Levels of the one-dimensional well (1 − x²)e^(−x²), from integrals of the potential

On the whole line, H = −d²/dx² − g v(x), with v = (1 − x²)e^(−x²). Write its levels as −κ², with κ₁ > κ₂ > …. Bound κ₁ for g = 1.2, 4, 9.5, 15, 30 and 80, using only integrals of v and its derivatives. Relative errors are in brackets.

Bounds are rounded outwards (lower ones down, upper ones up). Percentages come from the printed numbers.

The Faddeev–Zakharov trace identities say that Σκ = I₁ + m₀, Σκ³ = I₃ − 3m₂, Σκ⁵ = I₅ + 5m₄ and Σκ⁷ = I₇ − 7m₆. The I are the Korteweg–de Vries integrals below, and mₙ = −∫₀^∞ kⁿ ln|t(k)| dk/π, where t is the transmission amplitude. Since |t| ≤ 1, the mₙ are moments of a positive measure, and dropping them gives bounds that alternate in direction.

Here v′ = (2x³ − 4x)e^(−x²) and v″ = (−4 + 14x² − 4x⁴)e^(−x²). Over the whole line, and enclosed in interval arithmetic,
∫v = √π/2 ≈ 0.8862269
∫v² = 11√2 √π/32 ≈ 0.8616535
∫v³ = 49√3 √π/216 ≈ 0.6964307
∫v⁴ = 2825√π/8192 ≈ 0.6112283
∫v′² = 31√2 √π/32 ≈ 2.428296
∫vv′² = 115√3 √π/324 ≈ 1.0896534
∫v″² = 177√2 √π/32 ≈ 13.864788

I₁ = (1/4)∫gv ≈ 0.2215567g
I₃ = (3/16)∫g²v² ≈ 0.1615600g²
I₅ = (5/32)∫(g³v³ − g²v′²/2) ≈ 0.1088173g³ − 0.1897106g²
I₇ = (35/256)∫(g⁴v⁴ − 2g³vv′² + g²v″²/5) ≈ 0.08356637g⁴ − 0.2979521g³ + 0.3791153g²

For g ≤ 9.5 there is exactly one level: I₁ > 0 requires one, a wall at x = 0 removes at most one, and a validated node count finds none on either side of it. So κ₁ lies above I₁ and I₅^(1/5) (if I₅ > 0), and below I₃^(1/3) and I₇^(1/7). Cauchy–Schwarz does better: m₂² ≤ m₀m₄ raises the lower bound, and m₄² ≤ m₂m₆ lowers the upper one. Errors are measured from the middle of the node count's interval.
- g = 1.2: the four integrals are about 0.265868, 0.232646, −0.0851470 and 0.204348. So κ₁ is above 0.265 (48%), and below 0.616 (22%) and 0.798 (58%). Cauchy–Schwarz leaves 0.414 (18%) to 0.540 (6.8%), and node counting gives 0.5057 < κ₁ < 0.5058.
- g = 4: the four integrals are about 0.886227, 2.58496, 3.92894 and 8.38990. So κ₁ is above 0.88 (34%) and 1.314 (1.4%), and below 1.373 (3.0%) and 1.356 (1.7%). Cauchy–Schwarz leaves 1.321 (0.90%) to 1.3393 (0.47%), and node counting gives 1.33299 < κ₁ < 1.33300.
- g = 9.5: the four integrals are about 2.10479, 14.5808, 76.1759 and 459.412. So κ₁ is above 2.10 (12%) and 2.378 (0.68%), and below 2.444 (2.1%) and 2.4006 (0.27%). Cauchy–Schwarz leaves 2.3894 (0.20%) to 2.39524 (0.041%), and node counting gives 2.394249 < κ₁ < 2.394250.

With any number of levels, κ₁³ ≤ I₃, κ₁⁷ ≤ I₇ and κ₁² ≥ I₅/I₃. If κ₁³ has to exceed I₃/2, then κ₁⁵ + (I₃ − κ₁³)^(5/3) ≥ I₅ is stronger.
- g = 15: the four integrals are about 3.32335, 36.3510, 324.574 and 3310.26. So κ₁ is below 3.32 (4.4%) and 3.1831 (0.12%), and above 2.98 (6.3%) and 3.148 (0.98%). As I₁ exceeds the best upper bound, there are at least two levels. Node counting gives 3.17930 < κ₁ < 3.17931, and numerically κ ≈ 3.179 and 1.341, whose cubes make up 95% of I₃.
- g = 30: the four integrals are about 6.64670, 145.404, 2767.33 and 59985.3. So κ₁ is below 5.26 (10%) and 4.815 (0.77%), and above 4.36 (8.8%) and 4.67 (2.3%). As I₁ exceeds the best upper bound, there are at least two levels. Node counting gives 4.7783 < κ₁ < 4.7784, and numerically κ ≈ 4.778 and 3.133, whose cubes make up 96% of I₃.
- g = 80: the four integrals are about 17.7245, 1033.98, 54500.3 and 3272750. So κ₁ is below 10.12 (23%) and 8.53 (3.5%), and above 7.26 (12%). As I₁ exceeds twice the best upper bound, there are at least three levels. Node counting gives 8.241 < κ₁ < 8.242, and numerically κ ≈ 8.242, 6.708, 4.968 and 2.720, whose cubes make up 97% of I₃.